Zero-point energy of ¹³⁸Ba¹⁶O⁻ from local energies

The ²Σ⁺ state of ¹³⁸Ba¹⁶O⁻, not rotating and with electron spin ignored, is modelled in cm⁻¹ on the whole line by

H = −2.305 d²/dx² + V, V = 38210y² + 1500y³ + 1400y⁴, y = 1 − e⁻ˣ < 1.

Here x = 1.4(r − 2.013) for a bond length r in Å, and the reduced mass 14.333 u gives the kinetic coefficient K = 2.305. V was fitted to CCSD(T)/def2-TZVPPD energies from 1.78 to 2.33 Å (rms error 1 cm⁻¹ about its unrounded minimum) and made to keep a single well outside that range; the rounded numbers define H.

Enclose the lowest eigenvalue E₀, and test the spectroscopic formulas for ¹³⁸Ba¹⁶O⁻ against it. All claims are about this model, not about experiment.

Bounds, including any figure marked "at least", are rounded outwards (lower ones down, upper ones up). Slacks and percentages come from the printed numbers.

Expanding, V = 38210(x² − 0.9607x³ + 0.5611x⁴ + …). Perturbation theory then gives levels Y₀₀ + ωₑ(v + ½) − ωₑxₑ(v + ½)², with ωₑ = 2√(2.305·38210) = 593.545449, ωₑxₑ = 2.049249 and Dunham's constant Y₀₀ = 0.019582.

A Morse curve D(y − η)² has levels (2v + 1)√(KD)(1 − η) − K(v + ½)². With D = 37824.8 and η = −0.00012, V minus that curve is about −0.0005447 − 9.078y + 385.2y² + 1500y³ + 1400y⁴, which is at least −0.052 (lowest at y = 0.011). So

E₀ ≥ √(2.305·37824.8)·1.00012 − 2.305/4 − 0.052 ≥ 294.68.

For A = d/dx + W(y), H = K A†A + U with U = V − KW² + K(1 − y)dW/dy, so E₀ ≥ min U. A linear W repeats the Morse comparison. A term wy² in W would cancel the 1500y³ at w ≈ 2.53, and keeps U bounded below for |w| < √(1400/2.305) = 24.6. Take

W = −0.48038 + 128.76y + 2.525y²,
U ≈ 296.2599 − 0.00586y − 10.96y² + 1.201y³ + 1385y⁴.

U has minima 296.2383 at y = −0.063 and 296.2381 at y = 0.063, so E₀ ≥ 296.238. That removes 97% of the Morse bound's slack. It is still 0.042 under the best upper bound below, 296.2798449. In an uncertified grid solution the discarded K⟨A†A⟩ accounts for 1.6×10⁻⁵ cm⁻¹, and the rest is the mean of U above the bound.

From above, take φ = exp(−128.33x − 128.8e⁻ˣ). Integrating by parts, 257.6⟨yⁿ⁺¹⟩ = (0.94 − n)⟨yⁿ⟩ + n⟨yⁿ⁻¹⟩, so ⟨y⟩ = 0.003649, ⟨y²⟩ = 0.00388113764, ⟨y³⟩ = 1.2361×10⁻⁵ and ⟨y⁴⟩ = 4.5101×10⁻⁵. The kinetic energy is 2.305·128.33/2, and

E₀ ≤ ⟨H⟩ ≈ 147.900325 + 148.298269 + 0.018541 + 0.063141, at most 296.28028.

The local energy Hφ/φ ≈ 296.375 − 17.81y − 28.66y² + 1500y³ + 1400y⁴ has variance σ² = 0.76174. Also V ≥ 37800y², which puts E₁ above 880.3. Temple's inequality, E₀ ≥ ⟨H⟩ − σ²/(E₁ − ⟨H⟩), then lowers ⟨H⟩ by 0.76174/(880.3 − 296.28028) ≈ 0.001304, to E₀ ≥ 296.27897.

Now multiply φ by a polynomial F(y). Any positive ψ gives Barta's bound E₀ ≥ min Hψ/ψ, which is the factorization with W = −ψ′/ψ; a linear program chooses F for it. Temple's bound uses the F of lowest energy (Ritz's). Each slack is the distance below 296.2798449, relative to the anharmonic shift |E₀ − ωₑ/2| = 0.493.

degree ≤ | Barta | slack | Temple | slack | Ritz (upper) | time
0 | 97.48 | 40300% | 296.27897 | 0.18% | 296.28028 | 200 ms
2 | 295.16 | 227% | 296.27900 | 0.17% | 296.28027 | 400 ms
4 | 296.194 | 17% | 296.2798437 | 0.00024% | 296.2798452 | 500 ms
6 | 296.2768 | 0.62% | 296.2798448 | 2.0×10⁻⁵% | 296.2798449 | 700 ms
8 | 296.279802 | 0.0087% | 296.2798448 | 2.0×10⁻⁵% | 296.2798449 | 2.4 s

Barta's certificate for degree ≤ 6 is F = 1 + 0.01053y + 0.02154y² − 0.8228y³ − 1.22y⁴ − 0.82y⁵ + 1.84y⁶. Its local energy dips to 296.27693 at y = −0.124, 296.27687 at y = −0.010 and 296.27686 at y = 0.096, while φ has an rms width of 0.062 in y. Sturm's theorem shows that neither F nor (H − 296.2768)(Fφ)/φ has a root with y ≤ 1.

Barta's bound passes Temple's for φ alone at degree 8. For ¹³⁸Ba¹⁶O⁻ the best enclosure is 296.2798448 ≤ E₀ ≤ 296.2798449 cm⁻¹. Hence ωₑ/2 = 296.773 is too high by at least 0.49, ωₑ/2 − ωₑxₑ/4 = 296.2604 is too low by at least 0.019 and ωₑ/2 − ωₑxₑ/4 + Y₀₀ = 296.279994 is too high by at least 0.00014.

Gaps and ratios use the printed bounds unless stated. Intermediate decimals and uncertified values are each rounded from full precision, but the tested formulas use the printed constants. The final lower bound is the table's at degree 6, and the worked certificates are lower rungs.